Weighted clusters for the SU(3) Heisenberg model on the line graph of the dice lattice, J = (1, 1, 1, 1)

SU(3) spins, each with three colours, sit on the infinite line graph of the dice lattice (a site on each of its bonds, with two sites joined if those bonds meet). Its 2D cell has six sites (A1 to A6), and A4(−1,1) is A4 shifted by (−1,1) cells. Each cell's 21 bonds form four symmetry classes:
class 1, J₁ = 1: A1–A4(−1,1), A1–A5(0,1), A2–A3(−1,1), A2–A6(−1,0), A3–A6(0,−1), A4–A5(1,0) (making triangles)
class 2, J₂ = 1: A1–A2, A1–A6, A2–A5, A3–A4, A3–A5, A4–A6 (making hexagons)
class 3, J₃ = 1: A1–A4, A1–A5, A2–A3, A2–A6, A3–A6, A4–A5 (making triangles)
class 4, J₄ = 1: A1–A3, A2–A4, A5–A6 (making dimers)
H = Σ J Pᵢⱼ counts each bond once. Pᵢⱼ swaps two sites' colours. Bound the ground-state energy per site, e.

Bounds are rounded outwards (lower ones down, upper ones up), and a tiny safety margin can shift even round values. Gaps and percentages come from the printed numbers.

Let p₁, p₂, p₃, p₄ be the means of ⟨P⟩ over each class. Then e = p₁ + p₂ + p₃ + 0.5 p₄. The contents of Young diagrams with at most three rows show 2p₁ + 2p₂ + 2p₃ + p₄ ≥ −2 on a seven-arm star (A1, A2, A3, A4, A5, A6, A5(0,1), A4(−1,1)). Multiplying by 0.5 gives e ≥ −1.0000.

Any state bounds e from above. These repeat a unit along the given cell vectors, perhaps with commuting or disjoint gates on top, so that interval arithmetic can evaluate them on the infinite lattice.
optimized unit | repeated by | e ≤
six unentangled spins | (1,0) (0,1) | 0.5 + 10⁻⁶
two 6-site clusters | (1,0) (1,−2) | −0.1666
two 6-site clusters joined by four 3-site gates | (1,0) (1,−2) | −0.2620

For Anderson's cluster bound, spread one cell's total couplings, 6 for p₁, 6 for p₂, 6 for p₃ and 3 for p₄, over the matching terms in a cluster, to make an operator W. Averaged over its symmetry copies, ⟨W⟩ = 6e in the ground state, so e ≥ λ/6 for its lowest eigenvalue λ. The weights can be tuned, and other terms added with weights that cancel over equivalent places, since neither changes that average. These are five of 38 clusters tried with tuned weights, each the best trade-off of bound and simplicity in its size range, except III, picked as a weaker contrast:
I, a class-3 triangle with three of its nine neighbours: A1, A4, A5, A3, A2, A4(−1,1)
II, A1 with its seven neighbours: A1, A3, A2, A6, A4, A5, A5(0,1), A4(−1,1)
III, a tetrahedron with four of its ten neighbours: A1, A3, A5, A6, A1(0,−1), A3(0,1), A5(0,1), A6(0,−1)
IV, a triangle with six of its nine neighbours: A1, A3, A5, A2, A4, A6, A6(0,−1), A2(1,−1), A4(−1,1)
V, a 6-site simplex with five of its twelve neighbours: A1, A2, A3, A4, A5, A6, A2(1,−1), A6(0,−1), A1(0,−1), A4(−1,0), A6(−1,0)

The table has certified lower bounds on e, with the number of free weights in brackets. The gap is from a row's best bound to the best trial state's energy, relative to 1.4287, that state's depth below the infinite-temperature energy 7/6.
cluster | sites | bonds by class | equal weights | tuned weights | added pair terms | added three-site terms | gap | seconds
I | 6 | 1+4+4+2 | −1.5001 | −1.3104 (7) | none free | −1.2869 (14) | 72% | 0.2
II | 8 | 3+6+6+3 | −1.0936 | −0.6831 (7) | none free | −0.6444 (16) | 27% | 0.6
III | 8 | 4+4+2+2 | −1.6765 | −1.3500 (1) | none free | −1.3458 (2) | 76% | 0.4
IV | 9 | 4+6+6+3 | −1.0898 | −0.6831 (15) | −0.6821 (25) | −0.6417 (80) | 27% | 6
V | 11 | 7+8+6+3 | −0.9615 | −0.6624 (20) | −0.6426 (43) | not run | 27% | 19
On IV, tuned weights close 49% of the gap from −1.0898, added pair terms 0.12% and added three-site terms 4.9%. The 6 sites of I beat the 8 of III by 0.0589.

Number the sites of II from 1 to 8. Each row's terms share its weight evenly.
for | terms | equal weight | mean in a ground state of that W | tuned weight
p₁ | 1–7, 1–8 | 4 | −0.917 | 6.133
p₁ | 7–8 | 2 | −1.000 | −0.133
p₂ | 1–3, 1–4 | 2 | 0.197 | 4.288
p₂ | 2–5, 2–6 | 2 | −0.462 | 0.856
p₂ | 3–6, 4–5 | 2 | −0.448 | 0.856
p₃ | 1–5, 1–6 | 2 | 0.249 | 4.288
p₃ | 2–3, 2–4 | 2 | 0.081 | 0.856
p₃ | 3–4 | 1 | −0.170 | 0.428
p₃ | 5–6 | 1 | 0.127 | 0.428
p₄ | 1–2 | 1 | 0.213 | 2.144
p₄ | 3–5, 4–6 | 2 | −0.149 | 0.856
Equal weights let p₂ be −0.462 on 2–5 but 0.197 on the equivalent 1–3. Tuning gives these two terms the weights 0.43 and 2.1, and both means become −0.015 in a mixture of the tuned W's lowest states. For the Young diagrams [4,3,1], [3,3,2], [5,2,1], [4,2,2], [6,1,1], W's lowest levels are −4.0984, −4.0979, −3.9638, −3.6953, −2.6286, and no other sector goes below the least of them. With these rounded weights, interval Cholesky factorization proves W ≥ −4.0984, so e ≥ −0.6831.

The best lower bound is the table's entry for IV with added three-site terms, whose certificate isn't printed. So −0.6417 ≤ e ≤ −0.2620, which is 0.7620 to 1.1417 below the unentangled state's 0.5.
uncertified mean | optimum of cluster IV | best trial state | difference × coefficient in e
p₁ | −0.6607 | −0.5544 | 0.1063
p₂ | −0.0047 | 0.1253 | 0.1300
p₃ | −0.0046 | 0.0711 | 0.0757
p₄ | 0.0567 | 0.1919 | 0.0676
The last column adds up to 0.3796, which differs from cluster IV's gap of 0.3797 owing to rounding.

Retuning cluster II, without added terms, at other values of J₂ gives these bounds, beside its uncertified means:
J₂ | e ≥ | p₁ | p₂ | p₃ | p₄
0.25 | −0.8923 | −0.50 | 0.40 | −0.36 | −0.27
0.5 | −0.8021 | −0.55 | 0.33 | −0.31 | −0.22
0.75 | −0.7303 | −0.60 | 0.25 | −0.24 | −0.16
1.25 | −0.7499 | −0.50 | −0.37 | 0.08 | 0.27
1.5 | −0.8660 | −0.34 | −0.53 | 0.06 | 0.41
2 | −1.1690 | −0.16 | −0.66 | 0.03 | 0.56
Used as a trial state at another J₂, the original ground state has energy e + (p₂)(J₂ − 1), which can't be below that row's bound. Since e ≤ −0.2620, J₂ = 2 gives p₂ ≥ (−1.1690 + 0.2620)/1 ≥ −0.907 and J₂ = 0.25 gives p₂ ≤ (−0.8923 + 0.2620)/(−0.75) ≤ 0.841.